Ground-state phase diagram of the 3-state Potts model on the honeycomb lattice

The infinite honeycomb lattice consists of the integer points (x, y) with x − y not divisible by 3, with metric R² = x² + xy + y². Each site has one of 3 colours s, and H = Σ J δ(sᵢ, sⱼ), counting each pair once, with couplings labelled by symmetry class.

class | R² | example | pairs per site
1 | 1 | (1,0) to (0,1) | 3/2
4 | 7 | (−2,0) to (0,1) | 3

Bound the ground-state energy per site, E₀, for all real J₁ and J₄.

With spatial averages P = ⟨δ(sᵢ, sⱼ)⟩, the energy per site is E = (3/2)J₁P₁ + 3J₄P₄. An inequality that holds in every state of a small cluster can be averaged over all the cluster's symmetry images. That makes it a linear constraint on these moments in any configuration, periodic or not. Below, a, b, c, … are the values on a cluster's sites, in order, and brackets give the classes of their pairs.

On the parallelogram a (2,0), b (1,0), c (0,1), d (−1,1) [ab, bc, cd in class 1; da in 4], one of a = b, b = c, c = d, d ≠ a must fail. Their failure rates obey 3(1 − P₁) + (P₄) ≥ 1, or L₁ = 2 − 3P₁ + P₄ ≥ 0.
On the 4-site cluster a (1,0), b (0,−2), c (−1,1), d (2,0) [da in 1; ab, bc, cd in 4], one of a = b, b = c, c = d, d ≠ a must fail. Their failure rates obey 3(1 − P₄) + (P₁) ≥ 1, or L₂ = 2 + P₁ − 3P₄ ≥ 0.

These, with the obvious P₁ ≥ 0 and P₄ ≥ 0, enclose a polygon with 4 vertices. As E is linear, its least value at a vertex bounds E₀ from below.

vertex | k with Lₖ = 0 | P₁ | P₄ | E
I | 1, 2 | 1 | 1 | (3J₁ + 6J₄)/2
II | – | 0 | 0 | 0
III | 2 | 0 | 2/3 | 2J₄
IV | 1 | 2/3 | 0 | J₁

Periodic structures realize these:
I: colour 1 everywhere.
II: colour 1 where x − y ≡ 1 mod 3; otherwise colour 2 (2-site cell).
III: colour 1 where x − y ≡ 1, 5 mod 9; colour 2 for 4, 8; otherwise colour 3 (6-site cell).
IV: colour 1 at (0,−1), (1,−1), (−1,0), (1,0), (−1,1), (0,1); colour 2 at (5,0), (5,1), (0,2), (1,2), (1,3), (0,4); otherwise colour 3, with periods (3,3), (−3,6) (18-site 3×3 cell).

As all 4 are realized, the bound is always exact. A realized vertex is a ground state wherever no adjacent vertex (in brackets) is lower:
I: 3J₁ + 2J₄ ≤ 0 (III), J₁ + 6J₄ ≤ 0 (IV).
II: J₄ ≥ 0 (III), J₁ ≥ 0 (IV).
III: 3J₁ + 2J₄ ≥ 0 (I), J₄ ≤ 0 (II).
IV: J₁ + 6J₄ ≥ 0 (I), J₁ ≤ 0 (II).

The last table starts from the box in which each moment has its own range, and admits the Lₖ by cluster size. It counts the region's vertices and those that a structure realizes. The searches whose results were kept took under 0.01 s, with candidate clusters and inequalities already listed.

inequalities | vertices | realized | relative area
none | 4 | 2 | 1.50
up to 4 sites | 4 | 4 | 1.00